Delsarte–Yudin bounds for 5 particles on the sphere S³ with the double-Gaussian potential exp(−0.6r²) − 0.5 exp(−1.8r²)

N = 5 classical particles lie on the unit sphere in ℝ⁴, and r is the chord between two. The energy E sums exp(−0.6r²) − 0.5 exp(−1.8r²) over all 10 pairs, and E₀ is its minimum. Particles may coincide.

Bounds, including those on the energy's second difference in N, are rounded outwards (lower ones down, upper ones up). Gaps and the slack on the trial come from the printed bounds.

Write exp(−0.6r²) − 0.5 exp(−1.8r²) as f(t), with t = x·y = 1 − r²/2. The zonal polynomials of S³ are P₁ = t, P₂ = (4t² − 1)/3, P₃ = 2t³ − t, P₄ = (16t⁴ − 12t² + 1)/5, P₅ = (16t⁵ − 16t³ + 3t)/3, … By the addition theorem, each structure factor S_k = 1 + (2/5) Σ_pairs P_k(t) is a sum of squares. For h = Σ c_k P_k,
E = 12.5 c₀ − 2.5 h(1) + Σ_pairs (f − h) + 2.5 Σ_(k≥1) c_k S_k,
so E₀ ≥ 12.5 c₀ − 2.5 h(1) if h ≤ f and c₁, c₂, … ≥ 0. Numerically f = 0.307 + 0.278 P₁ + 0.0367 P₂ − 0.0518 P₃ − 0.0417 P₄ − 0.0190 P₅ − 0.00657 P₆ + … The negative P₃ term rules out h = f.

Linear programs find h, and interval arithmetic proves h ≤ f. The dual optimum (uncertified) gives a particle w partners at each contact point t, and its first negative S_k shows the least degree worth trying next.
degree | t (w) with w ≥ 0.01 | f(t) | lower bound | next S_k ≤ −0.002 (k ≤ 20) | seconds
1 | −0.337 (3.7), 1 (0.26) | 0.197, 0.5 | 2.16669 | – | 0.02

The best of 300 descents has, numerically, the same distances around every particle. Its pairs lie at t = −1/4 (×10), where f = 0.2176. Its S_k start 0, 0, 1.9, 1.3, 0.31, 1.1. Its verified energy gives 2.16669 ≤ E₀ ≤ 2.17576. Random positions average 3.0721, so the correlation energy (the amount that the upper bound saves) is 0.8963. Relative to the correlation energy, the gap is 1.0% at degree 1.

A short certificate is exactly
h = 0.27329 + 0.2267 P₁,
with h ≤ f proved on 8 subintervals. It has h(1) = 0.49999 against f(1) = 0.5, so E₀ ≥ 2.16615. Its slack on the trial is 0.00961. From unrounded values, the S_k supply under 0.1% of that. The table shares out the rest, assigning the trial's pairs to the nearest local minimum of f − h.
t | P₁ | f | h | pairs | share of slack
−0.337 | −0.337 | 0.19695 | 0.19689 | 10 | over 99.9%
1 | 1 | 0.50000 | 0.49999 | 0 | 0%

The same h gives E₀ ≥ 0.136645N² − 0.249995N for every N.
N | lower | trial's sites × occupancy | upper
3 | 0.47982 | 3×1 | 0.48913
4 | 1.186340 | 4×1 | 1.186690
5 | 2.16615 | 5×1 | 2.17576
6 | 3.4192 | 1×2 + 4×1 | 3.4761
7 | 4.9456 | 3×2 + 1×1 | 4.9792
With the best bounds for 5, this puts E₀(6) − 2E₀(5) + E₀(4) between 0.254 and 0.330.